The order of the low levels of two electrons on six charges 3/4 (triangular prism, R = 2.5 bohr)

Two electrons move in the continuum around fixed point charges: a right triangular prism with every edge R has X(1), X(2) and X(3) at its base, and X(4), X(5) and X(6) above them in that order, where R = 2.5. In atomic units Ĥ = h₁ + h₂ + 1/r₁₂, with h = −∇²/2 − (3/4)/r_X(1) − (3/4)/r_X(2) − (3/4)/r_X(3) − (3/4)/r_X(4) − (3/4)/r_X(5) − (3/4)/r_X(6). Energies omit the Coulomb energy among the centres, 9·(9/16)/2.5 + 6·(9/16)/3.5355 ≈ 2.980. The point group is D3h, with X(1) at (1.44, 0, −1.25) and the others placed by symmetry. Levels are numbered 1¹A₁′, 2¹A₁′, … in each sector. How much of their order can be proved?

Bounds are rounded outwards (lower ones down, upper ones up). Gaps come from the printed numbers.

The states of h below −0.52 are counted by the eigenvalues above 1 of its Birman–Schwinger kernel. Expanding that in 1224 Sturmians, with a bound on the rest, shows that eigenvalue number 27 is at most 0.951, so there are only 26: 6×a₁′ + 3×a₂″ + 5×e′ + 3×e″ + a₂′. Gaussian orbitals |i⟩ approximate those, and 2×a₁′ + e′ more allow for correlation. Bounds on their residuals prove h ≥ Σ eᵢ|i⟩⟨i| − 0.52(1 − P), where P projects on all 30. These are the main ones used below, with their radius about the centre of charge and their e:

orbital | √⟨r²⟩ | e
1a₁′ | 1.85 | −1.8942
1a₂″ | 2.29 | −1.5242
1e′ | 2.35 | −1.4416
1e″ | 2.78 | −1.0996
2a₁′ | 3.4 | −0.9979
3a₁′ | 3.3 | −0.9372
2e′ | 3.2 | −0.9255

Without repulsion a configuration has its bare energy, the sum of its e. A state with an electron outside P is only known to lie above −1.8942 − 0.52 = −2.4142, a ceiling on every bound from these orbitals. Bazley's projection restores part of the repulsion: by Cauchy–Schwarz, 1/r₁₂ is at least the operator that is (Q r₁₂ Q)⁻¹ on a set Q of configurations and 0 elsewhere, so that replacement lowers every level. Here Q holds all 900 products, and the true Ĥ in the same space gives upper bounds (32 s). Each gap is relative to the level's distance below the one-electron ion at −1.894.

level | leading configuration (uncertified) | its bare energy | lower | upper | gap
1¹A₁′ | (1a₁′)² 94% | −1.8942 − 1.8942 = −3.7884 | −3.338 | −3.322 | 1.1%
1³A₂″ | 1a₁′ 1a₂″ 98% | −1.8942 − 1.5242 = −3.4184 | −3.088 | −3.080 | 0.67%
1³E′ | 1a₁′ 1e′ 98% | −1.8942 − 1.4416 = −3.3358 | −3.001 | −2.992 | 0.82%
1¹A₂″ | 1a₁′ 1a₂″ 92% | −1.8942 − 1.5242 = −3.4184 | −2.947 | −2.912 | 3.4%
1¹E′ | 1a₁′ 1e′ 90% | −1.8942 − 1.4416 = −3.3358 | −2.893 | −2.866 | 2.8%
1¹E″ | 1a₁′ 1e″ 56% | −1.8942 − 1.0996 = −2.9938 | −2.711 | −2.703 | 0.99%
2¹A₁′ | (1a₂″)² 73% | −1.5242 − 1.5242 = −3.0484 | −2.689 | −2.673 | 2.1%
1³E″ | 1a₁′ 1e″ 89% | −1.8942 − 1.0996 = −2.9938 | −2.668 | −2.651 | 2.2%
2³E″ | 1a₂″ 1e′ 90% | −1.5242 − 1.4416 = −2.9658 | −2.627 | −2.613 | 1.9%
1³A₁′ | 1a₁′ 2a₁′ 93% | −1.8942 − 0.9979 = −2.8921 | −2.605 | −2.596 | 1.3%
2¹E′ | (1e′)² 50% | −1.4416 − 1.4416 = −2.8832 | −2.574 | −2.565 | 1.3%
1³A₂′ | (1e′)² 97% | −1.4416 − 1.4416 = −2.8832 | −2.561 | −2.549 | 1.8%
3¹A₁′ | 1a₁′ 2a₁′ 77% | −1.8942 − 0.9979 = −2.8921 | −2.561 | −2.539 | 3.4%
2³A₁′ | 1a₁′ 3a₁′ 93% | −1.8942 − 0.9372 = −2.8314 | −2.534 | −2.525 | 1.4%
2³E′ | 1a₁′ 2e′ 94% | −1.8942 − 0.9255 = −2.8197 | −2.522 | −2.512 | 1.6%
2¹E″ | 1a₂″ 1e′ 48% | −1.5242 − 1.4416 = −2.9658 | −2.516 | −2.477 | 6.7%
4¹A₁′ | 1a₁′ 3a₁′ 54% | −1.8942 − 0.9372 = −2.8314 | −2.510 | −2.486 | 4.1%

The same calculation puts every other level at −2.457 or above, so exactly 5·1 + 4·2 + 4·3 + 4·6 = 49 states lie lower, counting each level's spin and spatial degeneracy. The proved order is 1¹A₁′ < 1³A₂″ < 1³E′ < 1¹A₂″ < 1¹E′ < 1¹E″ < 2¹A₁′ < 1³E″ < 2³E″ < 1³A₁′ < 2¹E′ < {1³A₂′, 3¹A₁′} < 2³A₁′ < {2³E′, 2¹E″, 4¹A₁′}, with chains of overlapping enclosures in braces. Within braces, 2³E′ lies below 4¹A₁′. Repulsion puts 1³E′ below 1¹A₂″, although 1a₁′ 1e′ starts 0.0826 above 1a₁′ 1a₂″.

Separate Temple–Lehmann bounds with correlated Gaussians narrow 1¹A₁′ to [−3.3260789, −3.3260522], 1³A₂″ to [−3.0818764, −3.0818443] and 1³E′ to [−2.994275, −2.994067].

Where one configuration makes up at least half of both a triplet and a singlet of the same symmetry, the best of these enclosures test Hund's rule. The means are those of the pure configuration in each spin:

configuration | levels | ⟨r₁₂⟩ | ⟨1/r₁₂⟩ | singlet − triplet | lower level
1a₁′ 1a₂″ | 1³A₂″, 1¹A₂″ | 3.20, 2.27 | 0.351, 0.568 | [0.1348443, 0.1698764] | triplet
1a₁′ 1e′ | 1³E′, 1¹E′ | 3.16, 2.40 | 0.358, 0.537 | [0.101067, 0.128275] | triplet
1a₁′ 1e″ | 1³E″, 1¹E″ | 3.16, 3.07 | 0.361, 0.432 | [−0.060, −0.035] | singlet
1a₁′ 2a₁′ | 1³A₁′, 3¹A₁′ | 3.63, 3.48 | 0.320, 0.410 | [0.035, 0.066] | triplet
1a₁′ 3a₁′ | 2³A₁′, 4¹A₁′ | 3.55, 3.48 | 0.325, 0.369 | [0.015, 0.048] | triplet